A renormalized lower bound for the spin-1 Heisenberg chain with a field along z

Each site n ∈ ℤ has a spin Sₙ of length 1 (ħ = 1), and

H = Σₙ [Sₙ·Sₙ₊₁ − 3 Sᶻₙ].

Bound the ground-state energy per site, e, by consistent marginals that a matrix-product tensor compresses.

Bounds are rounded outwards (lower ones down, upper ones up). Gaps come from the printed numbers.

Turning every second spin by π about z makes the summand −SˣₙSˣₙ₊₁ − SʸₙSʸₙ₊₁ + SᶻₙSᶻₙ₊₁ − 3 Sᶻₙ, and all below is in that frame. Take the matrix-product state with A(+) = [[15, −5], [5, 9]], A(0) = [[10, 6], [−6, −1]] and A(−) = [[2, 2], [−2, −2]]. On the entries 11, 12, 22 of a symmetric M, its transfer map M → ΣAMAᵀ is [[329, −22, 65], [11, 56, −55], [65, 110, 86]], with leading eigenvalue 345.25. Contracting with the left and right fixed points [[0.802, 0.007], [0.007, 0.198]] and [[0.802, −0.007], [−0.007, 0.198]] (shown rounded) gives ⟨SˣₙSˣₙ₊₁⟩ = 0.4060, ⟨SʸₙSʸₙ₊₁⟩ = 0.2062, ⟨SᶻₙSᶻₙ₊₁⟩ = 0.3491 and ⟨Sᶻₙ⟩ = 0.6512, so e ≤ −2.2167. Bond dimension χ = 48 gives e ≤ −2.2266. The best product state found has −2.1250, which puts the correlation energy at about 0.1016. Gaps to −2.2266, in brackets below, are fractions of that.

Minimizing the energy over density matrices of a window whose left and right marginals agree gives e ≥ −2.50001 on 2 sites (269%), −2.334 on 3 (106%), −2.266 on 4 (39%) and −2.260 on 5 (33%), the last in 1 s.

Beyond four sites, keep only ω = (1⊗W⊗1)ρ(1⊗W⊗1)ᵀ, of side 9χ², where W sends the inner spins to the product of their matrices: ++ → [[200, −120], [120, 56]], +0 → [[180, 95], [−4, 21]], +− → [[40, 40], [−8, −8]], 0+ → [[180, 4], [−95, 21]], 00 → [[64, 54], [−54, −35]], 0− → [[8, 8], [−10, −10]], −+ → [[40, 8], [−40, −8]], −0 → [[8, 10], [−8, −10]], −− → [[0, 0], [0, 0]], and so on. If R and L multiply in one more spin's matrix on the right and on the left, the next length's ω′ ⪰ 0 has tr_right ω′ = (1⊗R)ω(1⊗R)ᵀ and tr_left ω′ = (L⊗1)ω(L⊗1)ᵀ. The state is also averaged over the rotation by π about z, which the four-site ρ must respect. The true state meets all these conditions whatever the tensor, so each entry below is a lower bound on e. A column ends when it stalls, closes the gap or grows costly.

sites | side of ρ | the tensor above | a χ = 3 tensor with energy −2.2235
6 | 729 | −2.249 (22%), 0.1 s | −2.249 (22%), 1 s
8 | 6561 | −2.241 (14%), 0.2 s | −2.240 (13%), 3 s
12 | 3¹² | −2.2362 (9.4%), 0.3 s | −2.2322 (5.5%), 6 s
16 | 3¹⁶ | −2.2355 (8.8%), 0.5 s | −2.2307 (4.0%), 9 s
24 | 3²⁴ | −2.2353 (8.6%), 0.9 s | −2.2297 (3.1%), 18 s
32 | 3³² | −2.2353 (8.6%), 1 s | not run

Compression leaves a gap of 0.0031 at best in this table, 11 times smaller than the 0.0334 of five full sites. A random χ = 2 tensor gives −2.250 (23%) on 12 sites. Altogether −2.2297 ≤ e ≤ −2.2266. The lower bound comes from the table's entry for 24 sites and χ = 3, and the upper from the state with χ = 48, by separate certificates that are not printed.

uncertified mean, in the turned frame | optimum on 24 sites, χ = 3 | a trial state of large χ
SˣₙSˣₙ₊₁ | 0.3214 | 0.3211
SʸₙSʸₙ₊₁ | 0.3180 | 0.3132
SᶻₙSᶻₙ₊₁ | 0.3146 | 0.3195
Sᶻₙ | 0.6349 | 0.6373